Rydberg blockade on a king's graph with vacancies (22 atoms), at detuning Δ = 1

22 atoms sit on a square grid of spacing 1 (dots are empty):
  1  2  3  4  5
  6  7  8  9 10
 11  . 12 13 14
 15 16 17 18 19
 20 21 22  .  .
A radius of 1.6 blockades 57 pairs. No such pair may be doubly excited. In units of half the Rabi frequency, H = −Σ σˣᵢ − Δk on the allowed configurations, where k counts excited atoms and Δ = 1. Bound the lowest energy E₀.

Bounds, including those on Hψ/ψ, ⟨k⟩ and the cliques' levels, are rounded outwards (lower ones down, upper ones up). Widths come from the printed bounds.

Keeping the blockade only inside the cliques {1,2,6,7}, {3,8}, {4,5,9,10}, {11}, {12}, {13,14,18,19}, {15,16,20,21}, {17,22} enlarges the space, which can only lower the energy. Each clique is then a superatom whose drive grows as √size, with lowest level −(1 + √(1 + 4×4))/2 > −2.562, −(1 + √(1 + 4×2))/2 = −2 and −(1 + √(1 + 4×1))/2 > −1.619, so E₀ ≥ −4×2.562 − 2×2 − 2×1.619 = −17.486.

Off-diagonal elements are ≤ 0, so E₀ ≥ min Hψ/ψ for any ψ > 0 (Barta). The N(k) configurations with k excitations leave at most F(k) atoms free to be excited. Take ψ = 0.81ᵏ. Then Hψ/ψ (last column) is lowest for an excited set that leaves the most free:
k | N | such a set | its free atoms | F | −k/0.81 − k − 0.81F ≥
0 | 1 | {} | {1…22} | 22 | −17.82
1 | 22 | {1} | {3,4,5,8…22} | 18 | −16.82
2 | 174 | {1,11} | {3,4,5,8,9,10,12,13,14,17…22} | 15 | −16.62
3 | 621 | {1,11,20} | {3,4,5,8,9,10,12,13,14,17,18,19,22} | 13 | −17.24
4 | 1034 | {1,11,20,22} | {3,4,5,8,9,10,12,13,14,19} | 10 | −17.04
5 | 789 | {1,3,5,11,20} | {12,13,14,17,18,19,22} | 7 | −16.85
6 | 295 | {1,3,5,11,20,22} | {12,13,14,19} | 4 | −16.65
7 | 51 | {1,3,5,11,12,20,22} | {14,19} | 2 | −17.27
8 | 3 | {1,3,5,11,12,14,20,22} | {} | 0 | −17.88
So this ψ gives E₀ ≥ −17.88. From above, ψ = 0.85ᵏ weights the rows by N×0.7225ᵏ ≈ 1, 15.9, 90.8, 234, 282, 155, 42.0, 5.24, 0.223. The unrounded weights give ⟨k⟩ ≥ 3.743, so E₀ ≤ −(1 + 2/0.85)⟨k⟩ ≤ −12.55.

Now let ψ be any function of k. Barta gives E₀ ≥ −16.94 if every ratio r(k) = ψ(k+1)/ψ(k) has F(k)r(k) ≤ 16.94 − k − k/r(k−1). Rounding each down:
  r(0) = 16.94/22 → 0.77
  r(1) = (16.94 − 1 − 1/0.77)/18 → 0.813
  r(2) = (16.94 − 2 − 2/0.813)/15 → 0.831
  r(3) = (16.94 − 3 − 3/0.831)/13 → 0.794
  r(4) = (16.94 − 4 − 4/0.794)/10 → 0.79
  r(5) = (16.94 − 5 − 5/0.79)/7 → 0.801
  r(6) = (16.94 − 6 − 6/0.801)/4 → 0.862
  r(7) = (16.94 − 7 − 7/0.862)/2 → 0.909
and finally 16.94 − 8 − 8/0.909 ≈ 0.14 ≥ 0. This is a tridiagonal eigenproblem with squared off-diagonals (k+1)F(k) = 22, 36, 45, 52, 50, 42, 28, 16. Rayleigh's upper bound replaces F(k) by its mean (k+1)N(k+1)/N(k), giving 22, 2²×174/22 ≈ 31.6, 3²×621/174 ≈ 32.1, 4²×1034/621 ≈ 26.6, 5²×789/1034 ≈ 19.1, 6²×295/789 ≈ 13.5, 7²×51/295 ≈ 8.47, 8²×3/51 ≈ 3.76.

Barta's and Rayleigh's bounds, each optimized separately, with parameters counted after symmetry and widths relative to the 5.9217 that driving provably gains below −8:
  ψ(k), from the two tridiagonal eigenvalues (8 parameters): [−16.9340, −12.7064], 71%
  a factor per excited atom (22 parameters, 0.2 s): [−15.5973, −13.8793], 29%
  × a function of k (29 parameters, 0.3 s): [−14.8819, −13.8885], 17%
  × a factor per free atom (47 parameters, 1 s): [−14.1545, −13.9180], 4.0%
  × pair factors at distance 2 in the blockade graph (109 parameters, 7 s): [−14.0396, −13.9195], 2.0%
  eigenvector (all 2990 configurations): [−13.9218, −13.9217]

Eigenvectors also give E₀ ≥ −12.7378 at Δ = 0.75 and −15.2485 at 1.25. By concavity in Δ, the ground state's ⟨k⟩ lies between 4(13.9217 − 12.7378) = 4.7356 and 4(15.2485 − 13.9217) = 5.3072.